Three lower bounds compared for a quadratic-plus-sextic potential on the half-line

(a) A particle on the half-line x > 0, with ψ(0) = 0, has H = −d²/dx² + V with V = 4x⁶ + x² (ħ²/2m = 1). E₀ is its lowest energy. Bound E₀ by a solvable potential, by a factorization and by Temple's inequality.
(b) As in (a), with V = 9x⁶ + x².

Bounds are rounded outwards (lower ones down, upper ones up), and energy variances are rounded up. Gaps, percentages and ratios of misses come from the rounded numbers as printed.

(a) Writing ψ = xf(x) makes f a radial function in 3 dimensions, with ∇²f = f″ + 2f′/x and weight x².

The harmonic potential V₀ = 4x² has levels eₙ = 2(4n + 3). Since
  V − V₀ + 1 = 4x⁶ − 3x² + 1 = (x² − 1/2)²(4x² + 4) ≥ 0
min–max gives E₀ ≥ 6 − 1 = 5.

For real W(x), integrating ‖f′ + Wf‖² by parts gives H = A†A + U, with A = d/dx + W and U = V + div W − W², where div W = W′ + 2W/x (it is enough to treat f that vanish near x = 0). As A†A ≥ 0, E₀ ≥ inf U, and a number lies under U if the difference can be written with no negative term. With W = bx³ + ax, U = (4 − b²)x⁶ − 2abx⁴ + (−a² + 5b + 1)x² + 3a, and inf U is largest near a = 2.13 and b = 1.09. For W = 9x³/8 + 17x/8,
  div W = 45x²/8 + 51/8 and W² = 81x⁶/64 + 153x⁴/32 + 289x²/64
  U = 175x⁶/64 − 153x⁴/32 + 135x²/64 + 51/8
  U − 51/8 = 175x⁶/64 − 153x⁴/32 + 135x²/64 = (867/320)x²(x² − 15/17)² + x⁶/40 ≥ 0
so E₀ ≥ 51/8 > 6.37.

Let E₁ be the next level. The harmonic potential V₀ = 16x² has levels eₙ = 4(4n + 3). Since
  V − V₀ + 34/3 = 4x⁶ − 15x² + 34/3 = 4x²(x² − 1)² + 8(x² − 19/16)² + 5/96 ≥ 0
min–max gives E₁ ≥ 28 − 34/3 = 50/3. If E₁ ≥ ρ, then (H − E₀)(H − ρ) ≥ 0, so a state of mean energy η < ρ and variance σ² gives Temple's bounds η − σ²/(ρ − η) ≤ E₀ ≤ η.

For f = φ = e^(−2x²), (H − 12)f = (4x⁶ − 15x²)φ. Averaging over the normalized φ², ⟨xⁿ⁺²⟩/⟨xⁿ⟩ = (n + 3)/8, so ⟨x²⟩ = 3/8, ⟨x⁴⟩ = 15/64, ⟨x⁶⟩ = 105/512, ⟨x⁸⟩ = 945/4096 and ⟨x¹²⟩ = 135135/262144. Then
  (f, (H − 12)f) = ⟨4x⁶ − 15x²⟩ = 105/128 − 45/8 = −615/128
  ‖(H − 12)f‖² = ⟨16x¹² − 120x⁸ + 225x⁴⟩ = 135135/16384 − 14175/512 + 3375/64 = 545535/16384
so η = 12 − 615/128 = 921/128 and σ² = 545535/16384 − (615/128)² < 10.3. Thus E₀ ≥ 921/128 − 10.3/(50/3 − 921/128) > 6.10.

So 6.37 ≤ E₀ ≤ 7.20, a gap of 13% of the zero-point energy. Numerically (uncertified) E₀ ≈ 6.635. On the same scale the lower bounds 5.00, 6.37 and 6.10 miss it by 25%, 4.0% and 8.1%, and the upper by 8.5%. Here the factorization comes 0.535/0.265 ≈ 2.0 times closer than Temple's inequality.

(b) The harmonic potential V₀ = 9x² has levels eₙ = 3(4n + 3). Since
  V − V₀ + 3 = 9x⁶ − 8x² + 3 = 9x²(x² − 2/3)² + 12(x² − 1/2)² ≥ 0
min–max gives E₀ ≥ 9 − 3 = 6.

With W = bx³ + ax, U = (9 − b²)x⁶ − 2abx⁴ + (−a² + 5b + 1)x² + 3a, and inf U is largest near a = 2.54 and b = 1.67. For W = 5x³/3 + 38x/15,
  div W = 25x²/3 + 38/5 and W² = 25x⁶/9 + 76x⁴/9 + 1444x²/225
  U = 56x⁶/9 − 76x⁴/9 + 656x²/225 + 38/5
  U − 38/5 = 56x⁶/9 − 76x⁴/9 + 656x²/225 = (56/9)x²(x² − 19/28)² + 53x²/1050 ≥ 0
so E₀ ≥ 38/5 = 7.6.

The harmonic potential V₀ = 16x² has levels eₙ = 4(4n + 3). Since
  V − V₀ + 38/5 = 9x⁶ − 15x² + 38/5 = (x² − 3/4)²(9x² + 27/2) + 3x²/16 + 1/160 ≥ 0
min–max gives E₁ ≥ 28 − 38/5 = 102/5.

For f = φ = e^(−9x²/4), (H − 27/2)f = (9x⁶ − 77x²/4)φ. Averaging over the normalized φ², ⟨xⁿ⁺²⟩/⟨xⁿ⟩ = (n + 3)/9, so ⟨x²⟩ = 1/3, ⟨x⁴⟩ = 5/27, ⟨x⁶⟩ = 35/243, ⟨x⁸⟩ = 35/243 and ⟨x¹²⟩ = 5005/19683. Then
  (f, (H − 27/2)f) = ⟨9x⁶ − 77x²/4⟩ = 35/27 − 77/12 = −553/108
  ‖(H − 27/2)f‖² = ⟨81x¹² − 693x⁸/2 + 5929x⁴/16⟩ = 5005/243 − 2695/54 + 29645/432 = 152845/3888
so η = 27/2 − 553/108 = 905/108 and σ² = 152845/3888 − (553/108)² < 13.1. Thus E₀ ≥ 905/108 − 13.1/(102/5 − 905/108) > 7.28.

So 7.60 ≤ E₀ ≤ 8.38, a gap of 9.8% of the zero-point energy. Numerically (uncertified) E₀ ≈ 7.925. On the same scale the lower bounds 6.00, 7.60 and 7.28 miss it by 24%, 4.1% and 8.1%, and the upper by 5.7%. Here the factorization comes 0.645/0.325 ≈ 2.0 times closer than Temple's inequality.